Ising model on the stuffed honeycomb lattice, with J₁, J₁′, J₂′ and h

The infinite stuffed honeycomb lattice consists of the integer points (x, y), of type A where x − y is divisible by 3 and B elsewhere, with metric R² = x² + xy + y². Each site has a spin σ = ±1, and H = Σ J σᵢσⱼ − Σ h σᵢ, counting each pair once, with couplings labelled by symmetry class.

class | R² | example | pairs per site
1 | 1 | (0,0) to (1,0), A–B | 2
1′ | 1 | (1,0) to (0,1), B–B | 1
2′ | 3 | (0,0) to (1,1), A–A | 1

Bound the ground-state energy per site, E₀, for (J₁, J₁′, J₂′, h) = (4, 4, 2, 25), (4, −3, 3, 9), (20, 21, 8, 85), (3, 3, 2, 1), (−20, 16, 9, 1) and (20, 14, 11, 18).

With spatial averages M = ⟨σ⟩ and C = ⟨σᵢσⱼ⟩, the energy per site is E = 2J₁C₁ + J₁′C₁′ + J₂′C₂′ − (1/3)hM_A − (2/3)hM_B. An inequality that holds in every state of a small cluster can be averaged over all the cluster's symmetry images. That makes it a linear constraint on these moments in any configuration, periodic or not. Below, a, b, c, … are the values on a cluster's sites, in order, and brackets give the classes of their pairs. Each step adds a constraint that the last optimum violates, and minimizes E again. The steps were picked from a wider search, with the final certificate known.

For (4, 4, 2, 25), E = −(25/3)M_A − (50/3)M_B + 8C₁ + 4C₁′ + 2C₂′. Term by term, E ≥ −39 at the moments (M_A, M_B, C₁, C₁′, C₂′) = (1, 1, −1, −1, −1).
On the pair a (0,0), b (1,0) [types AB; in class 1], L₁ = ⟨(1−a)(1−b)⟩ = 1 − M_A − M_B + C₁ ≥ 0. It was −2 at the last optimum; now linear programming gives E ≥ −23 at (1, 1, 1, −1, −1).
On (1,0), (0,1) [types BB; in class 1′], L₂ = ⟨(1−a)(1−b)⟩ = 1 − 2M_B + C₁′ ≥ 0. It was −2; now E ≥ −15 at (1, 1, 1, 1, −1).
On (0,0), (1,1) [types AA; in class 2′], L₃ = ⟨(1−a)(1−b)⟩ = 1 − 2M_A + C₂′ ≥ 0. It was −2; now E ≥ −44/3 at (0, 1, 0, 1, −1).
On the equilateral triangle a (2,−1), b (0,0), c (1,1) [types AAA; all pairs in class 2′], ⟨(a+b+c)²⟩ = 3 + 6C₂′ ≥ 1, as the sum is odd, so L₄ = 1 + 3C₂′ ≥ 0. It was −2; now E ≥ −121/9 at (1/3, 1, 1/3, 1, −1/3).
The certificate is E + 121/9 = 8L₁ + 4L₂ + (1/6)L₃ + (11/18)L₄ + (2/3)(1 − M_B), in which no term is negative. From above, a search of periodic cells suggests σ = −1 only at (0,0), with periods (3,0), (0,3) (9-site √3×√3 cell). Per cell 6 of 18, 0 of 9 and 6 of 9 pairs are antiparallel, which matches the optimum, so E₀ = −121/9.
Relative to the ordering energy (a uniformly random configuration’s energy minus this one’s), 121/9, the gap went 190%, 71%, 12%, 9.1%, 0, and dropping one constraint reopens it to 101% (L₁), 60% (L₂), 1.7% (L₃) or 9.1% (L₄). For general couplings the multipliers are 2J₁ on L₁, J₁′ on L₂, (h − 6J₁)/6 on L₃, (6J₁ + 6J₂′ − h)/18 on L₄ and (2h − 6J₁ − 6J₁′)/3 on (1 − M_B). Varying h alone, the proof holds for 24 ≤ h ≤ 36. Below 24 the structure is beaten by σ = −1 only at (0,0), (2,2), with periods (3,0), (0,3) (9-site √3×√3 cell), with moments (−1/3, 1, −1/3, 1, −1/3). Above 36 it is beaten by σ = +1 everywhere, with moments (1, 1, 1, 1, 1).

For (4, −3, 3, 9), E = −3M_A − 6M_B + 8C₁ − 3C₁′ + 3C₂′. With L₁ to L₄, E ≥ −15 at (−1, 1, −1, 1, −1/3).
On the sites of L₃, L₅ = ⟨(1+a)(1+b)⟩ = 1 + 2M_A + C₂′ ≥ 0. It was −4/3; now E ≥ −13 at (−1/3, 1/3, −1, 1, −1/3).
On (0,0), (1,0), (1,1) [types ABA; ab, bc in class 1; ac in 2′], (a+b+c)² ≥ 1 gives L₆ = 1 + 2C₁ + C₂′ ≥ 0. It was −4/3; now E ≥ −35/3 at (−1/3, 1, −1/3, 1, −1/3).
The certificate is E + 35/3 = 6L₁ + (1/6)L₄ + (3/2)L₅ + L₆ + 3(1 − C₁′). Take σ = −1 only at (0,0), (2,2), with periods (3,0), (0,3) (9-site √3×√3 cell). Per cell 12 of 18, 0 of 9 and 6 of 9 pairs are antiparallel, which matches the optimum, so E₀ = −35/3.
Relative to the ordering energy, 35/3, the gap went 29%, 11%, 0, and dropping one constraint reopens it to 46% (L₁), 2.9% (L₄) or 11% (L₆). Dropping just L₅ costs nothing. The simpler choice of σ = −1 on type A and σ = +1 on type B has moments (−1, 1, −1, 1, 1), so the certificate's nonzero term is L₄ = 4, and it lies (1/6)·4 = 2/3 above the lower bound.

For (20, 21, 8, 85), E = −(85/3)M_A − (170/3)M_B + 40C₁ + 21C₁′ + 8C₂′. With L₁ to L₆, E ≥ −331/6 at (1/2, 0, −1/2, −1, 0).
On (0,0), (1,0), (0,1) [types ABB; ab, ac in 1; bc in 1′], (a+b+c)² ≥ 1 gives L₇ = 1 + 2C₁ + C₁′ ≥ 0. It was −1; now E ≥ −154/3 at (1/3, 1/3, −1/3, −1/3, −1/3).
On the rhombus a (0,0), b (1,0), c (0,1), d (1,1) [types ABBA; ab, ac, bd, cd in 1; bc in 1′; ad in 2′], ⟨(a+b+c+d−1)²⟩ = 5 − 4M_A − 4M_B + 8C₁ + 2C₁′ + 2C₂′ ≥ 1, so L₈ = 2 − 2M_A − 2M_B + 4C₁ + C₁′ + C₂′ ≥ 0. It was −4/3; now E ≥ −386/9 at (1/3, 2/3, 0, 1/3, −1/3).
On the centred triangle a (2,−1), b (0,0), c (1,0), d (1,1) [types AABA; ac, bc, cd in 1; ab, ad, bd in 2′], ⟨(a+b+c+d−1)²⟩ = 5 − 6M_A − 2M_B + 6C₁ + 6C₂′ ≥ 1, so L₉ = 2 − 3M_A − M_B + 3C₁ + 3C₂′ ≥ 0. It was −2/3; now E ≥ −85/2 at (1/2, 1/2, 0, 0, 0).
The certificate is E + 85/2 = (169/12)L₁ + (359/24)L₂ + (5/24)L₃ + (145/24)L₈ + (7/12)L₉. Take σ = −1 only at (0,0), (2,0), (0,2), with periods (2,2), (−2,4) (12-site 2×2 cell). Per cell 12 of 24, 6 of 12 and 6 of 12 pairs are antiparallel, which matches the optimum, so E₀ = −85/2.
Relative to the ordering energy, 85/2, the gap went 30%, 21%, 0.92%, 0, and dropping one constraint reopens it to 32% (L₁), 69% (L₂), 0.39% (L₃), 14% (L₈) or 0.92% (L₉). For general couplings the multipliers are (7h − 18J₁′ − 6J₂′)/12 on L₁, (6J₁′ + 6J₂′ + 5h − 12J₁)/24 on L₂, (18J₁′ − 12J₁ − 6J₂′ − h)/24 on L₃, (12J₁ + 18J₁′ − 6J₂′ − 5h)/24 on L₈ and (6J₂′ + h − 6J₁′)/12 on L₉. Varying h alone, the proof holds for 78 ≤ h ≤ 90. Below 78 the structure is beaten by σ = −1 only where x − y ≡ 1 mod 3 (3-site cell), with moments (1, 0, 0, −1, 1). Above 90 it is beaten by σ = −1 only at (0,0), (2,2), with periods (3,0), (0,3) (9-site √3×√3 cell), with moments (−1/3, 1, −1/3, 1, −1/3).

For (3, 3, 2, 1), E = −(1/3)M_A − (2/3)M_B + 6C₁ + 3C₁′ + 2C₂′. With L₁ to L₉, E ≥ −34/9 at (1/3, 0, 0, −1, −1/3).
The certificate is E + 34/9 = (1/6)L₂ + (11/18)L₄ + (8/3)L₇ + (1/6)L₈. Take σ = −1 only at (0,0), (1,0), (2,1), (0,2), with periods (3,0), (0,3) (9-site √3×√3 cell). Per cell 9 of 18, 9 of 9 and 6 of 9 pairs are antiparallel, which matches the optimum, so E₀ = −34/9.
Relative to the ordering energy, 34/9, dropping one constraint reopens the gap to 5.9% (L₂), 20% (L₄), 76% (L₇) or 2.0% (L₈). For general couplings the multipliers are h/6 on L₂, (6J₂′ − h)/18 on L₄, (3J₁ − h)/3 on L₇, h/6 on L₈ and J₁′ − J₁ on (1 + C₁′). Varying J₁′ alone, the proof holds for J₁′ ≥ 3.

For (−20, 16, 9, 1), E = −(1/3)M_A − (2/3)M_B − 40C₁ + 16C₁′ + 9C₂′. With L₁ to L₉, E ≥ −532/9 at (1/3, 0, 1, −1, −1/3).
On the sites of L₇, (b+c−a)² ≥ 1 gives L₁₀ = 1 − 2C₁ + C₁′ ≥ 0. It was −2; now E ≥ −250/9 at (1/3, 1, 1, 1, −1/3).
On the sites of L₆, (a−b+c)² ≥ 1 gives L₁₁ = 1 − 2C₁ + C₂′ ≥ 0. It was −4/3; now E ≥ −22 at (1/3, 1/3, 1/3, −1/3, −1/3).
On the sites of L₉, ⟨(a+b−c+d−1)²⟩ = 5 − 6M_A + 2M_B − 6C₁ + 6C₂′ ≥ 1, so L₁₂ = 2 − 3M_A + M_B − 3C₁ + 3C₂′ ≥ 0. It was −2/3; now E ≥ −592/27 at (1/9, 1/3, 1/3, −1/3, −1/3).
On the sites of L₈, ⟨(a−b−c+d+1)²⟩ = 5 + 4M_A − 4M_B − 8C₁ + 2C₁′ + 2C₂′ ≥ 1, so L₁₃ = 2 + 2M_A − 2M_B − 4C₁ + C₁′ + C₂′ ≥ 0. It was −4/9; now E ≥ −65/3 at (0, 0, 1/3, −1/3, −1/3).
The certificate is E + 65/3 = (17/12)L₄ + (185/12)L₁₀ + (8/3)L₁₁ + (1/2)L₁₂ + (7/12)L₁₃. Take σ = −1 only where x − y ≡ 0, 1, 5 mod 6 (6-site cell). Per cell 4 of 12, 4 of 6 and 4 of 6 pairs are antiparallel, which matches the optimum, so E₀ = −65/3.
Relative to the ordering energy, 65/3, the gap went 173%, 28%, 1.5%, 1.2%, 0, and dropping one constraint reopens it to 6.0% (L₄), 116% (L₁₀), 4.1% (L₁₁), 1.5% (L₁₂) or 1.2% (L₁₃). As M_A = (1/4)L₄ + (1/4)L₁₀ + L₁₁ − (1/2)L₁₂ − (1/4)L₁₃, any configuration within ε of E₀ has −ε ≤ M_A ≤ (3/8)ε.

For (20, 14, 11, 18), E = −6M_A − 12M_B + 40C₁ + 14C₁′ + 11C₂′. With L₁ to L₁₃, E ≥ −71/3 at (−1/3, 1/3, −1/3, −1/3, −1/3).
On a (2,−1), b (0,0), c (1,0), d (2,0), e (0,1), f (1,1) [types AABBBA], add these lines, whose means follow the arrows:
  −f → −M_A
  −(c + d + e) → −3M_B
  ac + ad + bc + be + cf + df + ef → 7C₁
  cd + ce → 2C₁′
  ab + af + bf → 3C₂′
Over 2⁶ states the least sum is −4, so L₁₄ = 4 − M_A − 3M_B + 7C₁ + 2C₁′ + 3C₂′ ≥ 0. It was −2/3; now E ≥ −65/3 at (0, 1/6, −1/6, −2/3, −1/3).
The certificate is E + 65/3 = (1/6)L₄ + (13/2)L₇ + (3/2)L₈ + 3L₁₄. Take σ = −1 only where x + y ≡ 0 mod 2 (6-site cell). Per cell 8 of 12, 4 of 6 and 4 of 6 pairs are antiparallel, and the moments are (0, 0, −1/3, −1/3, −1/3), so E₀ = −65/3.
Relative to the ordering energy, 65/3, the gap went 9.2%, 0, and dropping one constraint reopens it to 0.28% (L₄), 57% (L₇), 5.1% (L₈) or 9.2% (L₁₄). The simpler choice of σ = −1 on type A and σ = +1 on type B has moments (−1, 1, −1, 1, 1), so the certificate's nonzero term is L₄ = 4, and it lies (1/6)·4 = 2/3 above the lower bound.

The searches whose results were kept took 0.7 s.